Anticommuting sets for the XY model in a field on a graph of five sites and five bonds

Each site has a spin ½ with Pauli matrices X, Y, Z, and a string is a product of these. Enclose the lowest eigenvalue E₀ of
  (a) H = X₁X₂ + X₂X₃ + X₂X₄ + X₃X₄ + X₄X₅ + Y₁Y₂ − 3Y₂Y₃ + 2Y₂Y₄ − 3Y₃Y₄ + Y₄Y₅ − 3Z₁ − 3Z₂ − 3Z₃ − 3Z₄ − 3Z₅
  (b) H = 2X₁X₂ + X₂X₃ + X₂X₄ + X₃X₄ + 2X₄X₅ + 3Y₁Y₂ + 3Y₂Y₃ + Y₂Y₄ + 3Y₃Y₄ + 3Y₄Y₅ − 4Z₁ − 5Z₂ − 5Z₃ − 5Z₄ − 4Z₅

Bounds are rounded outwards (lower ones down, upper ones up). Percentages come from the rounded numbers as printed.

(a) Giving each term its own lowest eigenvalue, E₀ ≥ −30. These terms anticommute:
  X₁X₂ with Y₂Y₃, Y₂Y₄, Z₁, Z₂
  X₂X₃ with Y₁Y₂, Y₂Y₄, Y₃Y₄, Z₂, Z₃
  X₂X₄ with Y₁Y₂, Y₂Y₃, Y₃Y₄, Y₄Y₅, Z₂, Z₄
  X₃X₄ with Y₂Y₃, Y₂Y₄, Y₄Y₅, Z₃, Z₄
  X₄X₅ with Y₂Y₄, Y₃Y₄, Z₄, Z₅
  Y₁Y₂ with Z₁, Z₂
  Y₂Y₃ with Z₂, Z₃
  Y₂Y₄ with Z₂, Z₄
  Y₃Y₄ with Z₃, Z₄
  Y₄Y₅ with Z₄, Z₅
A sum Σ aP of mutually anticommuting strings squares to Σ a², so it is at least −√(Σ a²). Splitting the terms into such groups,
  −3Z₁ + Y₁Y₂ ≥ −√(9 + 1) = −√10
  X₁X₂ − 3Z₂ − 3Y₂Y₃ ≥ −√(1 + 9 + 9) = −√19
  X₂X₃ − 3Z₃ − 3Y₃Y₄ ≥ −√(1 + 9 + 9) = −√19
  X₂X₄ + Y₄Y₅ ≥ −√(1 + 1) = −√2
  X₃X₄ − 3Z₄ + 2Y₂Y₄ ≥ −√(1 + 9 + 4) = −√14
  X₄X₅ − 3Z₅ ≥ −√(1 + 9) = −√10
and E₀ ≥ −√2 − 2√10 − √14 − 2√19 ≥ −20.1983.

Putting a = ⟨P⟩ gives Σ⟨P⟩² ≤ 1 on any such set. These inequalities can be added with weights, even where the sets overlap. The weighted sets
  1 × {X₁X₂, Z₁}
  4 × {Y₁Y₂, Z₁}
  2 × {X₁X₂, Y₂Y₃, Z₂}
  3 × {X₂X₄, Y₂Y₃, Z₂}
  2 × {X₃X₄, Y₂Y₃, Z₃}
  1 × {X₁X₂, Y₂Y₄, Z₂}
  2 × {X₃X₄, Y₂Y₄, Z₄}
  4 × {X₂X₃, Y₃Y₄, Z₃}
  1 × {X₂X₄, Y₃Y₄, Z₄}
  1 × {X₄X₅, Y₂Y₄, Z₄}
  2 × {X₄X₅, Y₃Y₄, Z₄}
  1 × {X₄X₅, Z₅}
  4 × {Y₄Y₅, Z₅}
add up to 4⟨X₁X₂⟩² + 4⟨X₂X₃⟩² + 4⟨X₂X₄⟩² + 4⟨X₃X₄⟩² + 4⟨X₄X₅⟩² + 4⟨Y₁Y₂⟩² + 7⟨Y₂Y₃⟩² + 4⟨Y₂Y₄⟩² + 7⟨Y₃Y₄⟩² + 4⟨Y₄Y₅⟩² + 5⟨Z₁⟩² + 6⟨Z₂⟩² + 6⟨Z₃⟩² + 6⟨Z₄⟩² + 5⟨Z₅⟩² ≤ 28. By Cauchy–Schwarz, with each squared coupling divided by its coefficient in that sum,
  ⟨H⟩² ≤ 28·(1/4 + 1/4 + 1/4 + 1/4 + 1/4 + 1/4 + 9/7 + 4/4 + 9/7 + 1/4 + 9/5 + 9/6 + 9/6 + 9/6 + 9/5) = 1879/5,
so E₀ ≥ −19.3856.

For an upper bound, take these blocks side by side (unnormalized, with Z = 1 on ↑):
  |↑⟩ on site 1, with ⟨X₁⟩ = ⟨Y₁⟩ = 0, ⟨Z₁⟩ = 1
  4|↑↑↑⟩ − |↑↓↓⟩ − |↓↓↑⟩ on sites 2, 3 and 4, with ⟨X₂⟩ = ⟨Y₂⟩ = ⟨X₄⟩ = ⟨Y₄⟩ = 0, ⟨Z₂⟩ = ⟨Z₄⟩ = 8/9, ⟨Z₃⟩ = 7/9, ⟨X₂X₃⟩ = ⟨X₃X₄⟩ = −4/9, ⟨X₂X₄⟩ = ⟨Y₂Y₄⟩ = 1/9, ⟨Y₂Y₃⟩ = ⟨Y₃Y₄⟩ = 4/9
  |↑⟩ on site 5, with ⟨X₅⟩ = ⟨Y₅⟩ = 0, ⟨Z₅⟩ = 1
A term's mean is the product of its parts' means in the blocks. This gives ⟨H⟩ = −4/9 + 1/9 − 4/9 − 3·(4/9) + 2·(1/9) − 3·(4/9) − 3 − 3·(8/9) − 3·(7/9) − 3·(8/9) − 3 = −152/9 ≤ −16.8888.

Hence −19.3856 ≤ E₀ ≤ −16.8888, a gap of 15% of the trial energy's depth below the spectrum's mean (at 0). Numerically (uncertified) E₀ ≈ −16.9246, so the lower bound has 99% of the slack. In the numerical ground state the sets have Σ⟨P⟩² ≈ 1.00, 1.00, 0.99, 1.00, 0.99, 0.81, 1.00, 0.99, 1.00, 0.81, 0.99, 1.00, 1.00. Equality in the bound would need, among other things, ⟨Y₂Y₄⟩ ≈ −0.72, ⟨Y₂Y₃⟩ ≈ 0.62 and ⟨Y₃Y₄⟩ ≈ 0.62, where that state has 0.10, 0.43 and 0.43.

(b) Term by term, E₀ ≥ −43. Grouping the terms,
  −4Z₁ + 2X₁X₂ ≥ −√(16 + 4) = −2√5
  −5Z₂ + 3Y₁Y₂ + X₂X₄ ≥ −√(25 + 9 + 1) = −√35
  X₂X₃ + Y₂Y₄ ≥ −√(1 + 1) = −√2
  −5Z₃ + 3Y₂Y₃ + X₃X₄ ≥ −√(25 + 9 + 1) = −√35
  −5Z₄ + 3Y₃Y₄ + 2X₄X₅ ≥ −√(25 + 9 + 4) = −√38
  −4Z₅ + 3Y₄Y₅ ≥ −√(16 + 9) = −5
and E₀ ≥ −5 − √2 − 2√5 − 2√35 − √38 ≥ −28.8830.

The weighted sets
  3 × {Y₁Y₂, Z₁}
  2 × {X₁X₂, Y₂Y₃, Z₂}
  1 × {X₂X₄, Y₁Y₂, Z₂}
  2 × {X₃X₄, Y₂Y₃, Z₃}
  1 × {X₁X₂, Y₂Y₄, Z₂}
  2 × {X₂X₃, Y₃Y₄, Z₃}
  1 × {X₄X₅, Y₂Y₄, Z₄}
  2 × {X₄X₅, Y₃Y₄, Z₄}
  1 × {X₂X₄, Y₄Y₅, Z₄}
  3 × {Y₄Y₅, Z₅}
add up to 3⟨X₁X₂⟩² + 2⟨X₂X₃⟩² + 2⟨X₂X₄⟩² + 2⟨X₃X₄⟩² + 3⟨X₄X₅⟩² + 4⟨Y₁Y₂⟩² + 4⟨Y₂Y₃⟩² + 2⟨Y₂Y₄⟩² + 4⟨Y₃Y₄⟩² + 4⟨Y₄Y₅⟩² + 3⟨Z₁⟩² + 4⟨Z₂⟩² + 4⟨Z₃⟩² + 4⟨Z₄⟩² + 3⟨Z₅⟩² ≤ 18. By Cauchy–Schwarz,
  ⟨H⟩² ≤ 18·(4/3 + 1/2 + 1/2 + 1/2 + 4/3 + 9/4 + 9/4 + 1/2 + 9/4 + 9/4 + 16/3 + 25/4 + 25/4 + 25/4 + 16/3) = 1551/2,
so E₀ ≥ −√3102/2 ≥ −27.8479.

For an upper bound, take these blocks side by side:
  |↑⟩ on site 1, with ⟨X₁⟩ = ⟨Y₁⟩ = 0, ⟨Z₁⟩ = 1
  7|↑↑↑⟩ + |↑↓↓⟩ + |↓↓↑⟩ on sites 2, 3 and 4, with ⟨X₂⟩ = ⟨Y₂⟩ = ⟨X₄⟩ = ⟨Y₄⟩ = 0, ⟨Z₂⟩ = ⟨Z₄⟩ = 49/51, ⟨Z₃⟩ = 47/51, ⟨X₂X₃⟩ = ⟨X₃X₄⟩ = 14/51, ⟨X₂X₄⟩ = ⟨Y₂Y₄⟩ = 2/51, ⟨Y₂Y₃⟩ = ⟨Y₃Y₄⟩ = −14/51
  |↑⟩ on site 5, with ⟨X₅⟩ = ⟨Y₅⟩ = 0, ⟨Z₅⟩ = 1
This gives ⟨H⟩ = 14/51 + 2/51 + 14/51 + 3·(−14/51) + 2/51 + 3·(−14/51) − 4 − 5·(49/51) − 5·(47/51) − 5·(49/51) − 4 = −395/17 ≤ −23.2352.

Hence −27.8479 ≤ E₀ ≤ −23.2352, a gap of 20% of the trial energy's depth below the spectrum's mean (at 0). Numerically E₀ ≈ −23.5621, so the lower bound has 93% of the slack. In the ground state the sets have Σ⟨P⟩² ≈ 0.99, 0.99, 0.95, 0.98, 0.96, 0.98, 0.96, 0.99, 0.95, 0.99. Equality in the bound would need, among other things, ⟨X₁X₂⟩ ≈ −0.43, ⟨X₄X₅⟩ ≈ −0.43 and ⟨Y₁Y₂⟩ ≈ −0.48, where that state has 0.11, 0.11 and −0.14.